Delsarte–Yudin bounds for 56 particles on the sphere S⁶ with the long-range repulsion −√r

N = 56 classical particles lie on the unit sphere in ℝ⁷, and r is the chord between two. The energy E sums −√r over all 1540 pairs, and E₀ is its minimum.

Bounds are rounded outwards (lower ones down, upper ones up). Gaps come from the printed bounds.

With t = x·y = 1 − r²/2, a pair has f(t) = −(2 − 2t)^(1/4). The zonal polynomials of S⁶ are P₁ = t, P₂ = (7t² − 1)/6, P₃ = (3t³ − t)/2, P₄ = (33t⁴ − 18t² + 1)/16, P₅ = (143t⁵ − 110t³ + 15t)/48, … By the addition theorem, each structure factor S_k = 1 + (1/28) Σ_pairs P_k(t) is a sum of squares. For h = Σ c_k P_k,
E = 1568 c₀ − 28 h(1) + Σ_pairs (f − h) + 28 Σ_(k≥1) c_k S_k,
so E₀ ≥ 1568 c₀ − 28 h(1) if h ≤ f and c₁, c₂, … ≥ 0.

Where should h touch f? The uniform moments are ⟨t^j⟩ = 0, 1/7, 0, 1/21, 0, … If S₁ to S_m vanished, a particle's 55 partners would have Σ t^j = 56⟨t^j⟩ − 1 = −1, 7, −1, 5/3, −1, … up to j = m. Rule m, the Gauss or Radau quadrature for these sums, puts w partners at each root t of a polynomial. As f's derivatives are nonnegative, its Hermite interpolant there is an h ≤ f. Each has c_k ≥ 0, and proves E₀ ≥ 28 Σ w f. The last column is the rule's own 1 + Σ w P_(m+1)(t), which no real configuration can make negative. All entries are calculated from the unrounded t and w.
m | polynomial | t (w) | f(t) | lower bound | S_(m+1)
1 | 55t + 1 | −0.018 (55) | −1.195 | −1839.7 | −8.1
2 | (t + 1)(9t − 1) | −1 (6.4), 1/9 (48.6) | −1.414, −1.155 | −1824.75 | −8.0
3 | 8t² + t − 1 | −0.422 (24.11), 0.297 (30.89) | −1.299, −1.089 | −1818.561 | −1.4
4 | (t + 1)(9t² − 1) | −1 (1), −1/3 (27), 1/3 (27) | −1.414, −1.278, −1.075 | −1818.0548219 | 0
The rule for m = 5 is the same. Rule 4 has S₆ = 3.9, S₇ = 0, S₈ = 0.93, S₉ = 0, S₁₀ = 2.4, and nothing negative up to k = 18, so by duality those degrees add nothing.

The best of 1000 numerical descents has, numerically, the same distances around every particle. Its pairs lie at t = −1 (×28), −1/3 (×756), 1/3 (×756), where f = −1.414, −1.278, −1.075. Its verified energy gives −1818.0548219 ≤ E₀ ≤ −1818.0548218. Random positions average −1802.00, so the correlation energy (the amount that the upper bound saves) is 16.05. Relative to the correlation energy, the gap is 135% at degree 1, 42% at 2, 3.2% at 3 and under 10⁻⁵% at 4.

This configuration is thus optimal to the accuracy shown. Numerically it has S₁ = 0, S₂ = 0, S₃ = 0, S₄ = 0, S₅ = 0, S₆ = 3.85.